Relaxation rate of a facilitated spin chain with additive rates

In equilibrium the sites of an infinite chain independently hold 0 or 1, with probabilities 1/3 and 2/3. Site i is redrawn at a rate equal to the number of the sets {i + 1} and {i + 3} that hold only 1's. Bound the generator's gap Δ.

All bounds are rounded outwards (lower ones down, upper ones up). The percentage width comes from the printed bounds, as does the percentage after “at least”, which is rounded down.

Minus the generator is H = Σhᵢ, where hᵢ = g(1 − average over site i), and the rate g depends on the context, which is written with a dot for that site. A site with 111 on its right is always mobile, so that string can spread to free any site, and only constants are invariant.

On 2 free sites (in parentheses) between fixed ones, the nonzero blocks of H are
(00,01,10,11)001 (and 1 more with this spectrum): [[2,−2,0,0], [−1,3,0,−2], [0,0,2,−2], [0,−1,−1,2]]/3, characteristic polynomial x(x − 1)(3x² − 6x + 2), eigenvalues 0, (3 − √3)/3, 1, (3 + √3)/3
(00,10)010 (and 1 more with this spectrum): [[2,−2], [−1,1]]/3, eigenvalues 0, 1
(00,01,10,11)011 (and 1 more with this spectrum): [[4,−2,−2,0], [−1,5,0,−4], [−1,0,3,−2], [0,−2,−1,3]]/3, characteristic polynomial x(x − 1)(3x² − 12x + 11), eigenvalues 0, 1, (6 − √3)/3, (6 + √3)/3
(00,01,10,11)101: [[4,−4,0,0], [−2,4,0,−2], [0,0,4,−4], [0,−1,−2,3]]/3, characteristic polynomial x(x − 2)(3x² − 9x + 4), eigenvalues 0, (9 − √33)/6, 2, (9 + √33)/6
(00,01,10,11)111: [[6,−4,−2,0], [−2,6,0,−4], [−1,0,5,−4], [0,−2,−2,4]]/3, characteristic polynomial x(x − 2)(3x² − 15x + 16), eigenvalues 0, (15 − √33)/6, 2, (15 + √33)/6
(01,11)010: [[4,−4], [−2,2]]/3, eigenvalues 0, 2

On 3 free sites, the slowest blocks of H are
(000,001,010,011,100,101,110,111)001: [[2,−2,0,0,0,0,0,0], [−1,3,0,−2,0,0,0,0], [0,0,4,−2,0,0,−2,0], [0,−1,−1,4,0,0,0,−2], [0,0,0,0,2,−2,0,0], [0,0,0,0,−1,3,0,−2], [0,0,−1,0,0,0,3,−2], [0,0,0,−1,0,−1,−1,3]]/3, characteristic polynomial x(x − 1)²(3x² − 6x + 2)(9x³ − 36x² + 39x − 8), eigenvalues 0, 0.266, (3 − √3)/3, 1 (×2), 1.48, …
(000,010,100,110)010 (and 1 more with this spectrum): [[2,−2,0,0], [−1,3,0,−2], [0,0,2,−2], [0,−1,−1,2]]/3, characteristic polynomial x(x − 1)(3x² − 6x + 2), eigenvalues 0, (3 − √3)/3, 1, (3 + √3)/3
(000,001,010,011,100,101,110,111)100: [[4,−2,0,0,−2,0,0,0], [−1,5,0,−2,0,−2,0,0], [0,0,6,−2,0,0,−4,0], [0,−1,−1,6,0,0,0,−4], [−1,0,0,0,3,−2,0,0], [0,−1,0,0,−1,4,0,−2], [0,0,−2,0,0,0,4,−2], [0,0,0,−2,0,−1,−1,4]]/3, characteristic polynomial x(x − 1)(x − 2)(3x² − 6x + 2)(9x³ − 63x² + 138x − 92), eigenvalues 0, (3 − √3)/3, 1, 1.27, (3 + √3)/3, …

A short certificate, checked exactly, is M = 0.6{h₁,h₂} + 0.4{h₃,h₄} + 0.5{h₁,h₃} + 0.5{h₂,h₄} + {h₁,h₄} + ΣᵢΣ_P aᵢ(P) g(P) Pᵢ ≥ 0, where h = Σg(P) P, with one projector P for each context:
context | g | a₁, a₂, a₃, a₄ | g − Σa
·001 | 1 | 0.35, −0.2, 0.02, 0.55 | 0.28
·011 | 1 | 0.55, 0.13, −0.1, 0.14 | 0.28
·100 | 1 | 0.01, 0.25, 0.1, 0.36 | 0.28
·101 | 2 | 0.7, 0.4, 0.05, 0.57 | 0.28
·110 | 1 | 0.5, 0.02, 0.19, 0.01 | 0.28
·111 | 2 | 1.4, −0.1, 0.12, 0.3 | 0.28
The anticommutators have total weight 1 at each distance up to 3, as in H², and farther terms commute and have products ≥ 0. So the translates of M add up to at most H² − 0.28H, and Δ ≥ 0.28.

Upper bounds. A test function Σₓe^(ikx)uₓ gives Δ ≤ f/S, its Dirichlet form over its variance, per site. Below, [w] is 1 where the string w occurs and 0 elsewhere. For u = [10] at k = π, f sums probability × rate × |change|² over one direction of each move that contributes: 0(1→0)001 4/243 × 1/3 × 1; 0(1→0)011 8/243 × 1/3 × 1; 1(1→0)001 8/243 × 1/3 × 4; 1(1→0)011 16/243 × 1/3 × 4; 1(1→0)100 8/243 × 1/3 × 1; 1(1→0)101 16/243 × 2/3 × 1; 1(1→0)110 16/243 × 1/3 × 1; 1(1→0)111 32/243 × 2/3 × 1. S is the Fourier sum of the covariances at all distances, and both come from unrounded values. The best few distinct bounds from each length of string, with k the best multiple of π/2 or π/3 for each u:
u | mean | covariance at distance 0, 1, … | k | S | f | Δ ≤
[0] | 1/3 | 2/9 | 0 | 2/9 | 8/27 | 4/3
[00] | 1/9 | 8/81, 2/81 | 0 | 4/27 | 44/243 | 11/9
[10] | 2/9 | 14/81, −4/81 | π | 22/81 | 76/243 | 38/33
[000] | 1/27 | 26/729, 8/729, 2/729 | 0 | 46/729 | 200/2187 | 100/69
[101] | 4/27 | 92/729, −16/729, 8/729 | π | 140/729 | 608/2187 | 152/105
[0000] | 1/81 | 80/6561, 26/6561, 8/6561, 2/6561 | 0 | 152/6561 | 200/6561 | 25/19
[00000] | 1/243 | 242/59049, 80/59049, 26/59049, 8/59049, … | 0 | 158/19683 | 200/19683 | 100/79
[000000] | 1/729 | 0.00137, 0.000455, 80/531441, 26/531441, … | 0 | 1444/531441 | 200/59049 | 450/361
Optimizing u on 2, 3, 7, 9 sites (2, 4, 64, 256 parameters, 0.3 s) gives Δ ≤ 1.15, 1.14, 0.835, 0.808.

Lower bounds. Let εₘ be the least nonzero level of m consecutive terms with the worst fixed boundary. Terms more than 3 apart commute, so their products are ≥ 0, and ‖h‖ ≤ 2. Squaring the block and adding its translates, as Knabe did, then gives Δ ≥ (mεₘ − 3² × 2)/(m − 3), which no length below makes positive. More flexibly, a semidefinite program makes Σᵢⱼhᵢhⱼ/(m − |i − j|) − γΣhᵢ/m + Y⊗1 − 1⊗Y ≥ 0 on the block, where Y acts on the excited states of m − 1 terms, within each class of strings that they connect. Over all translates Y cancels and only distant products are missing, so H² ≥ γH and Δ ≥ γ.
m | largest matrix | εₘ ≥ | that boundary | unknowns in Y | γ | seconds
4 | 16 | 0.2661 | …001 | 187 | 0.422 | 0.06
5 | 32 | 0.2661 | …001 | 811 | 0.422 | 0.2
6 | 64 | 0.2661 | …001 | 3371 | 0.422 | 4
7 | 128 | 0.2661 | …001 | – | not run | 0.05
8 | 256 | 0.2661 | …001 | – | not run | 0.2

What mattered at m = 5. Each version of that inequality is limited by a worst block state (uncertified), whose products at distance 0, 1, … add up to about the best γ, in units of its energy. With Y = 0 it has 15, 16, 5, 34, 30% of its energy on successive terms (averaged over degenerate states), whereas Y forces equal shares.
version | % of its energy in the leading contexts | products by distance | γ
Y = 0 | ·001: 84, ·100: 9, ·011: 4, ·110: 2, the rest: 1 | 1.008, −0.270, 0.259, −1.107, ≈0 | none
no products beyond distance 3 | ·100: 50, ·110: 50 | 1.000, −0.577, ≈0, ≈0 | 0.422
full | ·100: 50, ·110: 50 | 1.000, −0.577, ≈0, ≈0, ≈0 | 0.422

So 0.422 ≤ Δ ≤ 0.808, a width of 48% of the upper bound. The level ε₈ ≤ 0.2662, with ≈0, ≈0, ≈0, ≈0, 12, 38, 38, 12% of its energy on successive terms (averaged over its degenerate states), lies at least 36% below Δ: the ends put it inside the bulk gap.